Weighted cluster bounds for the Kondo–Heisenberg model on the honeycomb lattice at n = 2/3

Spin-½ electrons move on an infinite two-dimensional lattice with sites A and B in each cell. Each site i also has a localized spin ½, labelled i′. Each cell's bonds, with the far end's cell offset in brackets, are A–B, B–A(1,0), B–A(0,1). Each site has three bonds.

  H = Σ_bonds [−t T_ij + J′ S_i′·S_j′] + Σ_sites J_K S_i·S_i′,

with T_ij = Σ_σ (c†_iσ c_jσ + h.c.), n_i = n_i↑ + n_i↓ and S_i the spin at i. Here t = 1, J′ = 0.2 and J_K = 6. There are n = 2/3 electrons per site, or 4/3 per cell, and e is the ground-state energy per site. How well do clusters of 2 to 6 sites bound e from below?

Bounds are rounded outwards (lower ones down, upper ones up), and levels are rounded down unless marked “about”. Unless stated otherwise, gaps and percentages come from the printed numbers.

Single bonds. Sharing each site's terms equally among its bonds writes H as a sum of two-site operators h.
  3 per cell: h = −T_12 + 0.2 S_1′·S_2′ + 2(S_1·S_1′ + S_2·S_2′). With N = 0 to 4 electrons the lowest levels are −0.15, −0.55 − 0.1√271 ≥ −2.1963, −3.4179, −0.55 − 0.1√271 ≥ −2.1963 and −0.15.
A bond holds N = 4/3 on average, and the cheapest mixture has N = 1 and 2, with weights 2/3 and 1/3, so e ≥ 3/2 × [2/3 × (−2.1963) + 1/3 × (−3.4179)] ≥ −3.9053.

Upper bounds come from trial states. Uncorrelated sites, filled at random so as to minimize just the on-site terms, have energy −3. A Fermi sea among frozen local spins (hardly any net spin) gives e ≤ −1.8108. Separate strips holding 5/6 of the bonds, in matrix-product states of bond dimension 120, give e ≤ −3.4132. A gap is the distance from a lower bound to −3.4132, relative to the energy −3 + 3.4132 = 0.4132 gained over the uncorrelated sites.

Anderson's clusters. Averaging a ground state over the lattice's symmetries keeps its energy and gives equivalent terms equal means. All sites are equivalent. So if a cluster operator h has the same total coefficient, for each type of term, as one cell of H − μ Σ n_i, then 2e − (4/3)μ = ⟨h⟩, which is at least the lowest level λ of h over all sectors of particle number and Sᶻ. Each bound has its own best μ, and a cluster's means refer to a mixture of the lowest states of h with the right density. The table gives the lower bound on e when each total is shared equally, and when the shares are optimized. Sites are named by position, so B10 is site B of cell (1,0).
row | sites | shape | bonds | largest sector | equal weights | optimized | gap | seconds
(a) | A00 B00 A01 | path | 2 | 56 | −3.8035 | −3.7482 | 81% | <0.1
(b) | A00 B00 A01 A10 | star | 3 | 346 | −3.6766 | −3.6258 | 51% | 0.2
(c) | A01 B01 A10 B10 A11 | path | 4 | 2252 | −3.6880 | −3.6528 | 58% | 1
(d) | A00 B00 A01 B01 A10 | tree | 4 | 2252 | −3.6809 | −3.6116 | 48% | 1
(e) | B00 A01 B01 A10 B10 A11 | 6-ring | 6 | 15184 | −3.6197 | −3.6197 | 50% | 22
(f) | A01 B01 A02 B10 A11 B11 | tree | 5 | 15184 | −3.6789 | −3.5897 | 43% | 44
With equal weights (c), (d) and (f) each lose to some smaller cluster. Optimized, (d) with 5 sites beats every equal-weight row. At equal size, optimized (f) beats (e) despite having fewer bonds.

Number the sites as listed, from 1. Row (a) has bonds 12 23. Its optimized weights, at μ = −3.61, round to
  h = −3(T_12 + T_23)/2 + 6.09(S_1·S_1′ + S_3·S_3′)/2 + 5.91 S_2·S_2′ + 0.6(S_1′·S_2′ + S_2′·S_3′)/2 + 3.83(n_1 + n_3)/2 + 3.39 n_2.
With 0, 1, 2, … electrons the lowest levels are about −0.30, −2.32, −2.683, −2.58, 1.57, 5.90, 14.14. The proved minimum gives e ≥ [−2.6830 − 3.61 × 4/3]/2 ≥ −3.7482.

Row (b) has bonds 12 23 24. Its optimized weights, at μ = −4.11, round to
  h = −3(T_12 + T_23 + T_24)/3 + 6.85(S_1·S_1′ + S_3·S_3′ + S_4·S_4′)/3 + 5.15 S_2·S_2′ + 0.6(S_1′·S_2′ + S_2′·S_3′ + S_2′·S_4′)/3 + 4.98(n_1 + n_3 + n_4)/3 + 3.24 n_2.
The levels are about −0.25, −1.67, −1.772, −1.771, −1.42, 1.94, 5.29, 8.82, 16.19. The proved minimum gives e ≥ [−1.7722 − 4.11 × 4/3]/2 = −3.6261. A separate certificate, not shown, has less rounded coefficients, and its own minimum over all particle numbers gives −3.6258.

Row (d) has bonds 12 23 25 34. In its certificate, at μ = −3.96, h is the sum over rows of the coefficient times the average of the operators.
operators | equal share | mean at equal shares (uncertified) | optimized coefficient, rounded
T_ij, total −3:
  T_12, T_25 | 1/2 | 0.63 | −1.6
  T_23 | 1/4 | 0.46 | −1.02
  T_34 | 1/4 | 0.68 | −0.38
S_i·S_i′, total 12:
  S_1·S_1′, S_5·S_5′ | 2/5 | −0.58 | 3.53
  S_2·S_2′ | 1/5 | −0.31 | 4.51
  S_3·S_3′ | 1/5 | −0.40 | 2.93
  S_4·S_4′ | 1/5 | −0.45 | 1.03
S_i′·S_j′, total 0.6:
  S_1′·S_2′, S_2′·S_5′ | 1/2 | 0.06 | 0.41
  S_2′·S_3′ | 1/4 | −0.17 | 0.12
  S_3′·S_4′ | 1/4 | 0.07 | 0.07
n_i, total 7.92:
  n_1, n_5 | 2/5 | 0.79 | 2.46
  n_2 | 1/5 | 0.54 | 2.83
  n_3 | 1/5 | 0.60 | 1.98
  n_4 | 1/5 | 0.63 | 0.65
The levels are about −0.27, −1.55, −1.86, −1.942, −1.945, −1.69, −0.25, 2.31, 4.95, 9.09, 15.57. The proved minimum gives e ≥ [−1.9450 − 3.96 × 4/3]/2 = −3.6125. A separate certificate with less rounded coefficients gives −3.6116. Equal weights let ⟨S_2·S_2′⟩ exceed ⟨S_1·S_1′⟩ by 0.27, and the optimum brings both to about −0.47.

Reweighting (d) gains 0.0693, or 26% of its gap at equal weights. By the unrounded bounds of separate runs, reweighting only S_i·S_i′ with S_i′·S_j′ gives 65% of that gain, only n_i gives 34% and only T_ij gives 16%. Reweighting all but S_i·S_i′ with S_i′·S_j′ gives 49%, all but n_i gives 74% and all but T_ij gives 80%.

The gap 0.1984 of (d) splits among the terms of H by the difference of their uncertified means:
term | coefficient per site | mean in the bound | in the best trial state | part of the gap
T_ij | −1.5 | 0.5115 | 0.3407 | 0.256
S_i·S_i′ | 6 | −0.4749 | −0.4842 | −0.056
S_i′·S_j′ | 0.3 | 0.0176 | 0.0101 | −0.002

Result: −3.5897 ≤ e ≤ −3.4132, a gap of 43%. The lower bound comes from row (f), by a separate certificate that is not shown.